Two electrons in a triple well, in one dimension

Two electrons (ħ = m = 1) move in the continuum on the whole line, in the potential v(x) = −2/cosh²((x + 3)/0.75) − 2/cosh²(x/0.75) − 2.5/cosh²((x − 3)/0.75). They have the softened Coulomb repulsion w(r) = 0.5/√(r² + 1). E is the lowest singlet, and E′ the lowest triplet.

Bounds, including those on v, orbital energies and Onsager's cost, are rounded outwards (lower ones down, upper ones up). Gaps and the percentage recovered come from the printed numbers.

Cutting the line at ±8 with Neumann conditions can only lower E, and v ≥ −0.001 outside. With one or two electrons out there, their repulsion dropped and the rest bounded as below, the energy is at least −1.404 − 0.001 = −1.405 or −2 × 0.001 = −0.002. So a lower bound for |x| < 8 holds on the whole line, up to −1.405.

Inside the cuts, orbitals 1 to 3 have energies of at least −1.404, −1.107, −0.991. Dropping w gives E ≥ −2 × 1.404 = −2.808.

Onsager: w is positive definite, so the two electrons with countercharges 0.3, 0.4 and 1.2 at −3, 0 and 3 have energy ≥ 0, self-terms included. In place of their repulsion, v gains 0.3w(|x + 3|) + 0.4w(|x|) + 1.2w(|x − 3|), at a cost of ½(2 + 0.3² + 0.4² + 1.2²)w(0) + 0.6w(3) + 0.36w(6) ≤ 1.047. The new levels inside the cuts give E ≥ −2 × 0.797 − 1.047 = −2.641, recovering 44% of w's effect (about 0.377).

A preliminary trial state gives E ≤ −2.43. Bazley's inequality w ≥ P[P(w + c)⁻¹P]⁻¹P − c holds for any projection P and shift c > 0. If P keeps the orbital products with energy under the cutoff −2.43 + c, all others stay at or above −2.43, and a finite matrix gives the bound. For the orbitals (1,1) alone, ⟨w⟩ ≈ 0.407 would become 1/2.507 − 0.02 ≈ 0.379 at c = 0.02. The cutoff −2.41 keeps (1,1) and (1,2), where 1/(w + 0.02) ≈ [[2.507, −0.521], [−0.521, 7.390]]. From unrounded entries and orbital energies, H becomes [[−2.423, 0.029], [0.029, −2.393]], which gives −2.441. The best trial state's main configurations in the first eight orbitals have these uncertified weights.
orbitals | energy | in that matrix's lowest state | in the best trial state
(1,1) | −2 × 1.404 = −2.808 | 0.7335 | 0.6559
(1,2) | −1.404 − 1.107 = −2.511 | 0.2665 | 0.3402
(2,2) | −2 × 1.107 = −2.214 | left out | 0.0015
(1,3) | −1.404 − 0.991 = −2.395 | left out | 0.0010
(2,3) | −1.107 − 0.991 = −2.098 | left out | 0.0007
all others | – | under 0.0005 | 0.0007

Rayleigh–Ritz with walls at ±8 gives upper bounds, and gaps are relative to w's effect, 0.377.
c | cutoff | Neumann states | lower | upper | gap | time
0.02 | −2.41 | 2 | −2.441 | −2.427 | 3.7% | 50 ms
0.7 | −1.73 | 6 | −2.4325 | −2.4294 | 0.82% | 70 ms
1.5 | −0.93 | 16 | −2.4312 | −2.4299 | 0.34% | 80 ms
3 | 0.57 | 44 | −2.43074 | −2.43046 | 0.074% | 0.097 s
10 | 7.57 | 197 | −2.4306567 | −2.4306485 | 0.0022% | 0.18 s
So −2.4306567 ≤ E ≤ −2.4306485. The trial state has ⟨w⟩ ≈ 0.273 and largest natural occupations 1.914, 0.085, 0.001, under 0.001, with 0.20, 0.33 and 1.47 electrons nearest to x = −3, 0 and 3.

The same method encloses the other state.
state | bound without w (inside the cuts) | main orbitals and weight | lower | upper | minus E
lowest triplet | −2.511 | (1,2), 91% | −2.397105 | −2.397093 | [0.0335435, 0.0335637]

Other repulsions give:
w | E | E′ − E
0.05/√(r² + 1) | [−2.76722, −2.76721] | [0.26951, 0.26954]
0.125/√(r² + 1) | [−2.70680, −2.70678] | [0.22731, 0.22734]
0.25/√(r² + 1) | [−2.60781, −2.60780] | [0.15726, 0.15729]
0.75/√(r² + 1) | [−2.35192, −2.35191] | [0.00415, 0.00417]